Order of two Bloch levels at M in a tetragonal lattice with space group P4̄

A particle in the infinite continuum has H = −∇² + V, with

V = −0.1 C₁ + 0.2 C₂ − 0.3 C₃ + 0.1 C₄
C₁ = cos z
C₂ = cos x + cos y
C₃ = sin x sin y sin z
C₄ = cos x sin 2z − cos y sin 2z

The coordinates are the phases bᵢ·r of the cell's reciprocal basis, so ∇² = ∂x² + ∂y² + 0.75∂z², with energies in units of ħ²b₁²/2m. Reciprocal vectors G = (h, j, l) have integer entries, and |G|² = h² + j² + 0.75l².

At Bloch vector k = (1/2, 1/2, 0), sector A is odd under (x, y, z) → (−y, x, −z). Sector B is even under (−y, x, −z). Bound their lowest levels, E_A and E_B, and Δ = E_B − E_A.

Bounds are rounded outwards (lower ones down, upper ones up), and each term in a sum's upper bound is rounded up. Percentages, and bounds on Δ for this V, come from the printed numbers.

Term by term V ≥ −(0.1×1 + 0.2×2 + 0.3×1 + 0.1×2) = −1, and subdividing the cell proves V ≥ v = −0.501.

Sector A has symmetrized waves of kinetic energy 0.5, 1.25, 1.25, …, of which ten are needed.

function | kinetic energy t | mean square
f₁ = sin(x/2) sin(y/2) | 0.5 | 1/4
f₂ = sin(x/2) sin(y/2) cos z | 1.25 | 1/8
f₃ = cos(x/2) cos(y/2) sin z | 1.25 | 1/8
f₄ = cos(3x/2 + y/2) − cos(x/2 − 3y/2) | 2.5 | 1
f₅ = cos(3x/2 − y/2) − cos(x/2 + 3y/2) | 2.5 | 1
f₆ = cos(3x/2 + y/2) sin z + cos(x/2 − 3y/2) sin z | 3.25 | 1/2
f₇ = cos(3x/2 − y/2) sin z + cos(x/2 + 3y/2) sin z | 3.25 | 1/2
f₈ = cos(3x/2) cos(3y/2) sin z | 5.25 | 1/8
f₉ = cos(3x/2 + y/2) sin 2z + cos(x/2 − 3y/2) sin 2z | 5.5 | 1/2
f₁₀ = cos(3x/2 − y/2) sin 2z + cos(x/2 + 3y/2) sin 2z | 5.5 | 1/2

C₁f₁ = f₂
C₂f₁ = −f₁ − (1/4) f₄ + (1/4) f₅
C₃f₁ = (1/4) f₃ − (1/8) f₆ − (1/8) f₇ + (1/4) f₈
C₄f₁ = −(1/4) f₉ + (1/4) f₁₀
Vf₁ = −0.2 f₁ − 0.1 f₂ − 0.075 f₃ − 0.05 f₄ + 0.05 f₅ + 0.0375 f₆ + 0.0375 f₇ − 0.075 f₈ − 0.025 f₉ + 0.025 f₁₀

So f₁ has energy θ = 0.5 − 0.2 = 0.3, and squared couplings (after normalization) w₂ = 0.1²/2 = 0.005, w₃ = 0.075²/2 = 0.0028125, w₄ = 0.05²×4 = 0.01, w₅ = 0.05²×4 = 0.01, w₆ = 0.0375²×2 = 0.0028125, w₇ = 0.0375²×2 = 0.0028125, w₈ = 0.075²/2 = 0.0028125, w₉ = 0.025²×2 = 0.00125 and w₁₀ = 0.025²×2 = 0.00125. Orthogonal to f₁, H ≥ t + v ≥ 1.25 − 0.501 = 0.749. By the Schur complement, any E below 0.749 with Σ w/(t + v − E) ≤ θ − E is a lower bound. At E = 0.268 the sum is 0.0078125/0.481 + 0.02/1.731 + 0.005625/2.481 + 0.0028125/4.481 + 0.0025/4.731 ≤ 0.0163 + 0.0116 + 0.0023 + 0.0007 + 0.0006 = 0.0315, and θ − E = 0.032, so E_A ≥ 0.268. Temple's inequality, with variance Σw = 0.03875 and the second level at least 0.749, gives 0.3 − 0.03875/0.449 ≥ 0.213. V averages −0.2 in f₂, so f₁ + u f₂ has energy (0.3 − 0.1 u + 0.525 u²)/(1 + 0.5 u²), and u = 0.13 gives E_A ≤ 0.294.

Sector B starts at t = 0.5, 1.25, 1.25, …, of which ten are needed.

function | t | mean square
g₁ = cos(x/2) cos(y/2) | 0.5 | 1/4
g₂ = cos(x/2) cos(y/2) cos z | 1.25 | 1/8
g₃ = sin(x/2) sin(y/2) sin z | 1.25 | 1/8
g₄ = cos(3x/2 + y/2) + cos(x/2 − 3y/2) | 2.5 | 1
g₅ = cos(3x/2 − y/2) + cos(x/2 + 3y/2) | 2.5 | 1
g₆ = cos(3x/2 + y/2) sin z − cos(x/2 − 3y/2) sin z | 3.25 | 1/2
g₇ = cos(3x/2 − y/2) sin z − cos(x/2 + 3y/2) sin z | 3.25 | 1/2
g₈ = sin(3x/2) sin(3y/2) sin z | 5.25 | 1/8
g₉ = cos(3x/2 + y/2) sin 2z − cos(x/2 − 3y/2) sin 2z | 5.5 | 1/2
g₁₀ = cos(3x/2 − y/2) sin 2z − cos(x/2 + 3y/2) sin 2z | 5.5 | 1/2

C₁g₁ = g₂
C₂g₁ = g₁ + (1/4) g₄ + (1/4) g₅
C₃g₁ = (1/4) g₃ − (1/8) g₆ + (1/8) g₇ + (1/4) g₈
C₄g₁ = (1/4) g₉ + (1/4) g₁₀
Vg₁ = 0.2 g₁ − 0.1 g₂ − 0.075 g₃ + 0.05 g₄ + 0.05 g₅ + 0.0375 g₆ − 0.0375 g₇ − 0.075 g₈ + 0.025 g₉ + 0.025 g₁₀

Here θ = 0.5 + 0.2 = 0.7, and w₂ = 0.1²/2 = 0.005, w₃ = 0.075²/2 = 0.0028125, w₄ = 0.05²×4 = 0.01, w₅ = 0.05²×4 = 0.01, w₆ = 0.0375²×2 = 0.0028125, w₇ = 0.0375²×2 = 0.0028125, w₈ = 0.075²/2 = 0.0028125, w₉ = 0.025²×2 = 0.00125 and w₁₀ = 0.025²×2 = 0.00125. E must stay below 1.25 − 0.501 = 0.749. At E = 0.62 the sum is 0.0078125/0.129 + 0.02/1.379 + 0.005625/2.129 + 0.0028125/4.129 + 0.0025/4.379 ≤ 0.0606 + 0.0146 + 0.0027 + 0.0007 + 0.0006 = 0.0792, and θ − E = 0.08, so E_B ≥ 0.62. Temple's inequality, with variance Σw = 0.03875, gives 0.7 − 0.03875/0.049 ≥ −0.091. V averages 0.2 in g₂, so g₁ + u g₂ has energy (0.7 − 0.1 u + 0.725 u²)/(1 + 0.5 u²), and u = 0.13 gives E_B ≤ 0.694.

So far 0.326 ≤ Δ ≤ 0.426, which already puts A lower. Now let P project on a sector's n functions of least kinetic energy, listed above or not. Ritz's upper bound ignores the rest. Schur's lower bound keeps the couplings to them, but lowers V to −0.501 among them. Aronszajn's lowers W = V + 0.501 ≥ 0 to WP(PWP)⁻¹PW, and also bounds the second level, which Temple's inequality needs.

sector | n | Ritz (upper) | Schur | Aronszajn | Temple | (upper − best lower)/splitting | time
A | 1 | 0.300 | 0.268 | 0.271 | 0.213 | 7.4% | 15 ms
A | 3 | 0.291 | 0.276 | 0.276 | 0.249 | 3.8% | 4 ms
A | 9 | 0.2801 | 0.2787 | 0.2787 | 0.2725 | 0.36% | 16 ms
A | 20 | 0.278897 | 0.278880 | 0.278880 | 0.278743 | 0.0043% | 7 ms
A | 44 | 0.27888175 | 0.27888144 | 0.27888145 | 0.27887693 | 7.6×10⁻⁵% | 33 ms
B | 1 | 0.700 | 0.620 | 0.626 | −0.091 | 19% | 4 ms
B | 3 | 0.686 | 0.666 | 0.666 | 0.597 | 5.1% | 4 ms
B | 9 | 0.6726 | 0.6711 | 0.6711 | 0.6566 | 0.38% | 5 ms
B | 20 | 0.671318 | 0.671289 | 0.671290 | 0.670782 | 0.0071% | 7 ms
B | 44 | 0.67129203 | 0.67129173 | 0.67129173 | 0.67128245 | 7.6×10⁻⁵% | 10 ms

Hence 0.39240998 ≤ Δ ≤ 0.39241058, and A is lower. Among all the levels at this k (uncertified), E_A is band 1 and E_B is band 4.

First-order perturbation theory gives Δ = 0.4. Second order gives 0.3 − 0.0078125/0.75 − 0.02/2 − 0.005625/2.75 − 0.0028125/4.75 − 0.0025/5 ≈ 0.27645 for A, which is provably too low, by about 0.62% of |Δ|. For B it gives 0.7 − 0.0078125/0.75 − 0.02/2 − 0.005625/2.75 − 0.0028125/4.75 − 0.0025/5 ≈ 0.67645, which is provably too high, by about 1.3% of |Δ|.

By Hellmann–Feynman, ⟨C⟩ is a level's slope in that term's amplitude. The means in the converged states are uncertified, and the last column is proved.

term | mean in f₁ | in state A | in g₁ | in state B | Δ without the term
C₁ | 0 | 0.13 | 0 | 0.13 | [0.392, 0.393]
C₂ | −1 | −1.09 | 1 | 0.85 | [−0.000001, 0.000001]
C₃ | 0 | 0.03 | 0 | 0.07 | [0.398, 0.399]
C₄ | 0 | −0.01 | 0 | −0.01 | [0.392, 0.393]